The saturation field of the Kondo lattice model on the square lattice

Spin-½ electrons move on an infinite two-dimensional lattice. Each site i also has a localized spin ½, labelled i′. The bond vectors, in the lattice basis, are (1,0), (0,1). Each site has four bonds.

  H = −Σ_bonds t T_ij + Σ_sites J_K S_i·S_i′,

with T_ij = Σ_σ (c†_iσ c_jσ + h.c.) and S_i the spin at i. Here t = 1 and J_K = 1.5. There is n = 1 electron per site. A field adds −ω times the total Sᶻ. What is the least ω = ω_c at which the state with all spins up is a ground state?

Bounds are rounded outwards (lower ones down, upper ones up), and Lanczos's values of Δ up. Percentages come from the printed bounds.

A lower bound on ω_c. The polarized state cannot hop, and is an eigenstate of H with energy 0.375 per site. If one flipped spin changes H by Δ, a dilute gas of them wins for ω < −Δ. Apply S⁻_i, summed over the cells R with phase exp(ik·R) at k = (π, π). Lanczos's recursion from this state has the diagonal elements −0.75, −0.75, −0.75, −0.75, −0.75 and squared couplings 16.5625, 1024/53, 4208/265, 21677/1315. Two vectors give Δ = −0.75 − √(0 + 16.5625) ≤ −4.8197, and further ones −6.7402, −7.5361 and −7.9421.
A larger basis has every configuration, up to translation, that H reaches in a few steps from a flip within one site. With 146 of them, the lowest Δ is about −1.500 at k = (0, 0), −3.561 at (0, π/2), −4.706 at (0, π), −4.633 at (π/3, π/3), −7.471 at (2π/3, 2π/3), −7.376 at (π, π/2) and −8.511 at (π, π). At k = (π, π) the proved bounds are:
steps | configurations | ω_c is at least
1 | 6 | 4.8197
2 | 14 | 6.7709
3 | 26 | 7.5888
4 | 42 | 7.9923
6 | 86 | 8.3569
9 | 182 | 8.5556
12 | 314 | 8.6346
The flip can also fall apart. A hole at k = (π, π) changes H by at most −4.3750, and a distant down electron at k = (0, 0) by at most −4.3750, so ω_c ≥ 8.75, which is better.

An upper bound. Spread the terms of one cell of H − ωSᶻ over equivalent places in a cluster operator h. The whole is then a positive sum of symmetric copies of h, so if all spins up is lowest in each, it is an exact ground state. The table has the least ω for which this was proved, with each type of term's total shared equally and with the shares optimized. Sites are named by position, so 10 is the site at (1,0).
row | sites | bonds | equal weights | optimized | excess over 8.75 | seconds
(a) | 00 01 | 1 | 8.786 | 8.786 | 0.41% | <0.1
(b) | 00 01 10 | 2 | 9.261 | 8.774 | 0.27% | 0.1
(c) | 00 01 10 11 | 4 | 8.768 | 8.768 | 0.21% | 0.4
(d) | 00 01 02 11 | 3 | 10.008 | 8.768 | 0.21% | 0.3

Row (a), with sites numbered from 1 as listed, has bonds 12. At ω = 8.79, take
  h = −2 T_12 + 1.5(S_1·S_1′ + S_2·S_2′)/2 − 8.79(Sᶻ_1 + Sᶻ_2)/2 − 8.79(Sᶻ_1′ + Sᶻ_2′)/2.
All spins up has −8.415. With Sᶻ lower by ½, 1, 3/2, … the lowest levels exceed that by about 0.01, 0.002, 3.82, 4.35, 8.21, 8.79, 13.20, 17.58. So ω_c ≤ 8.79. The table's 8.786 has a separate certificate, not shown, with less rounded coefficients.

Result: 8.75 ≤ ω_c ≤ 8.768. So no larger complex can lie more than 0.018 per flip below the best of the trial states. The upper bound comes from row (c), by a separate certificate that is not shown.